A ground-state mean from energy bounds: an Ising model with Dzyaloshinskii–Moriya terms on an infinite chain of period two

Each site has a spin ½ with Pauli matrices X, Y, Z, and a string is a product of these. H is the sum of h over all shifts of the site numbers by multiples of 2. Its ground-state energy is e₀ for each copy of h. Enclose ⟨O⟩ in any ground state that those shifts leave unchanged, for
  (a) h = Z₁Z₂ − 3Z₂Z₃ + 2X₁Z₂ − 2Z₁X₂ + 2X₂Z₃ − 2Z₂X₃
    O = −Z₁Z₂ + Z₂Z₃
  (b) h = 4Z₁Z₂ + 4Z₂Z₃ + X₁Z₂ − Z₁X₂ + X₂Z₃ − Z₂X₃
    O = Z₁X₂ + Z₂X₃
  (c) h = Z₁Z₂ − 2Z₂Z₃ + 2X₁Z₂ − 2Z₁X₂ + X₂Z₃ − Z₂X₃
    O = −Z₁Z₂ + Z₂Z₃

Bounds are rounded outwards (lower ones down, upper ones up). Percentages come from the rounded numbers as printed.

(a) For an upper bound, take these blocks side by side (unnormalized, with Z = 1 on ↑), repeated every four sites:
  3|↑↑⟩ + |↑↓⟩ − |↓↑⟩ on sites 2 and 3, with ⟨X₂⟩ = ⟨X₂Z₃⟩ = −6/11, ⟨Z₂⟩ = ⟨Z₃⟩ = 9/11, ⟨X₃⟩ = ⟨Z₂X₃⟩ = 6/11, ⟨Z₂Z₃⟩ = 7/11
  |↑↓⟩ − |↓↑⟩ + 3|↓↓⟩ on sites 4 and 5, with ⟨X₄⟩ = ⟨Z₄X₅⟩ = 6/11, ⟨Z₄⟩ = ⟨Z₅⟩ = −9/11, ⟨X₅⟩ = ⟨X₄Z₅⟩ = −6/11, ⟨Z₄Z₅⟩ = 7/11
A term's mean is the product of its parts' means in the blocks. The terms of h and of its shift by 2 give e₀ ≤ [(−9/11)·(9/11) − 3·(7/11) + 2·(−6/11)·(9/11) − 2·(−9/11)·(−6/11) + 2·(−6/11) − 2·(6/11) + (9/11)·(−9/11) − 3·(7/11) + 2·(6/11)·(−9/11) − 2·(9/11)·(6/11) + 2·(−6/11) − 2·(6/11)]/2 = −72/11 ≤ −6.5454.

From here on, consider only states that H's shifts leave unchanged, so that a string and its shifts have the same mean. If K = h + λO has ⟨K⟩ ≥ L in every such state, then in a ground state λ⟨O⟩ is at least L minus the trial energy.

For λ = 1, K = −2Z₂Z₃ + 2X₁Z₂ − 2Z₁X₂ + 2X₂Z₃ − 2Z₂X₃. On any set of mutually anticommuting strings P, Σ⟨P⟩² ≤ 1, because the operator Σ⟨P⟩P has the mean Σ⟨P⟩² and squares to that same number. These inequalities can be added with weights. The weighted sets
  1 × {Z₂Z₃, Z₁X₂, Z₂X₃}
  1 × {Z₂Z₃, X₂Z₃, X₃Z₄}
add up to 2⟨Z₂Z₃⟩² + ⟨X₁Z₂⟩² + ⟨Z₁X₂⟩² + ⟨X₂Z₃⟩² + ⟨Z₂X₃⟩² ≤ 2. By Cauchy–Schwarz, with each squared coupling divided by its coefficient in that sum,
  ⟨K⟩² ≤ 2·(4/2 + 4 + 4 + 4 + 4) = 36,
so ⟨O⟩ ≥ (−√36 + 72/11) ≥ 0.545.

For λ = −2, K = 3Z₁Z₂ − 5Z₂Z₃ + 2X₁Z₂ − 2Z₁X₂ + 2X₂Z₃ − 2Z₂X₃. The weighted sets
  3 × {Z₁Z₂, X₁Z₂, X₂Z₃}
  4 × {Z₂Z₃, Z₁X₂, Z₂X₃}
  1 × {Z₂Z₃, X₂Z₃, X₃Z₄}
add up to 3⟨Z₁Z₂⟩² + 5⟨Z₂Z₃⟩² + 4⟨X₁Z₂⟩² + 4⟨Z₁X₂⟩² + 4⟨X₂Z₃⟩² + 4⟨Z₂X₃⟩² ≤ 8. By Cauchy–Schwarz,
  ⟨K⟩² ≤ 8·(9/3 + 25/5 + 4/4 + 4/4 + 4/4 + 4/4) = 96,
so ⟨O⟩ ≤ (√96 − 72/11)/2 ≤ 1.627.

Hence 0.545 ≤ ⟨O⟩ ≤ 1.627, which is 27% of [−2, 2]. Numerically (uncertified, on a ring of 12 sites) ⟨O⟩ ≈ 1.283.

(b) For an upper bound, take the uniform mixture with Z₁Z₂ = Z₂Z₃ = −1, repeated every two sites. Only products of the fixed strings have nonzero means, so ⟨X₁Z₂⟩ = ⟨Z₁X₂⟩ = ⟨X₂Z₃⟩ = ⟨Z₂X₃⟩ = 0. This gives ⟨h⟩ = 4·(−1) + 4·(−1) = −8.

For λ = 1, K = 4Z₁Z₂ + 4Z₂Z₃ + X₁Z₂ + X₂Z₃. The weighted sets
  1 × {Z₁Z₂, X₁Z₂, X₂Z₃}
  1 × {Z₂Z₃, X₂Z₃, X₃Z₄}
add up to ⟨Z₁Z₂⟩² + ⟨Z₂Z₃⟩² + 2⟨X₁Z₂⟩² + 2⟨X₂Z₃⟩² ≤ 2. By Cauchy–Schwarz,
  ⟨K⟩² ≤ 2·(16 + 16 + 1/2 + 1/2) = 66,
so ⟨O⟩ ≥ (−√66 + 8) ≥ −0.125.

For λ = −3, K = 4Z₁Z₂ + 4Z₂Z₃ + X₁Z₂ − 4Z₁X₂ + X₂Z₃ − 4Z₂X₃. The weighted sets
  2 × {Z₁Z₂, X₁Z₂, X₂Z₃}
  5 × {Z₂Z₃, Z₁X₂, Z₂X₃}
  3 × {Z₂X₃, Z₃Z₄, Z₃X₄}
add up to 5⟨Z₁Z₂⟩² + 5⟨Z₂Z₃⟩² + 2⟨X₁Z₂⟩² + 8⟨Z₁X₂⟩² + 2⟨X₂Z₃⟩² + 8⟨Z₂X₃⟩² ≤ 10. By Cauchy–Schwarz,
  ⟨K⟩² ≤ 10·(16/5 + 16/5 + 1/2 + 16/8 + 1/2 + 16/8) = 114,
so ⟨O⟩ ≤ (√114 − 8)/3 ≤ 0.893.

Hence −0.125 ≤ ⟨O⟩ ≤ 0.893, which is 25% of [−2, 2]. Numerically ⟨O⟩ ≈ 0.000.

(c) For an upper bound, take these blocks side by side, repeated every four sites:
  |↑↑⟩ − 3|↓↑⟩ + |↓↓⟩ on sites 1 and 2, with ⟨X₁⟩ = ⟨X₂⟩ = ⟨X₁Z₂⟩ = −6/11, ⟨Z₁⟩ = −9/11, ⟨Z₂⟩ = 9/11, ⟨Z₁X₂⟩ = 6/11, ⟨Z₁Z₂⟩ = −7/11
  |↑↑⟩ + 3|↑↓⟩ + |↓↓⟩ on sites 3 and 4, with ⟨X₃⟩ = ⟨X₄⟩ = ⟨Z₃X₄⟩ = 6/11, ⟨Z₃⟩ = 9/11, ⟨Z₄⟩ = −9/11, ⟨X₃Z₄⟩ = −6/11, ⟨Z₃Z₄⟩ = −7/11
The terms of h and of its shift by 2 give e₀ ≤ [−7/11 − 2·(9/11)·(9/11) + 2·(−6/11) − 2·(6/11) + (−6/11)·(9/11) − (9/11)·(6/11) − 7/11 − 2·(−9/11)·(−9/11) + 2·(−6/11) − 2·(6/11) + (6/11)·(−9/11) − (−9/11)·(−6/11)]/2 = −611/121 ≤ −5.0495.

For λ = 1, K = −Z₂Z₃ + 2X₁Z₂ − 2Z₁X₂ + X₂Z₃ − Z₂X₃. The weighted sets
  1 × {Z₂Z₃, Z₁X₂, Z₂X₃}
  1 × {Z₂Z₃, X₂Z₃, X₃Z₄}
add up to 2⟨Z₂Z₃⟩² + ⟨X₁Z₂⟩² + ⟨Z₁X₂⟩² + ⟨X₂Z₃⟩² + ⟨Z₂X₃⟩² ≤ 2. By Cauchy–Schwarz,
  ⟨K⟩² ≤ 2·(1/2 + 4 + 4 + 1 + 1) = 21,
so ⟨O⟩ ≥ (−√21 + 5.0495) ≥ 0.466.

For λ = −3/2, K = (5/2)Z₁Z₂ − (7/2)Z₂Z₃ + 2X₁Z₂ − 2Z₁X₂ + X₂Z₃ − Z₂X₃. The weighted sets
  5 × {Z₁Z₂, X₁Z₂, X₂Z₃}
  6 × {Z₂Z₃, Z₁X₂, Z₂X₃}
  1 × {Z₂Z₃, X₂Z₃, X₃Z₄}
add up to 5⟨Z₁Z₂⟩² + 7⟨Z₂Z₃⟩² + 6⟨X₁Z₂⟩² + 6⟨Z₁X₂⟩² + 6⟨X₂Z₃⟩² + 6⟨Z₂X₃⟩² ≤ 12. By Cauchy–Schwarz,
  ⟨K⟩² ≤ 12·((25/4)/5 + (49/4)/7 + 4/6 + 4/6 + 1/6 + 1/6) = 56,
so ⟨O⟩ ≤ (√56 − 5.0495)/(3/2) ≤ 1.623.

Hence 0.466 ≤ ⟨O⟩ ≤ 1.623, which is 29% of [−2, 2]. Numerically ⟨O⟩ ≈ 1.152.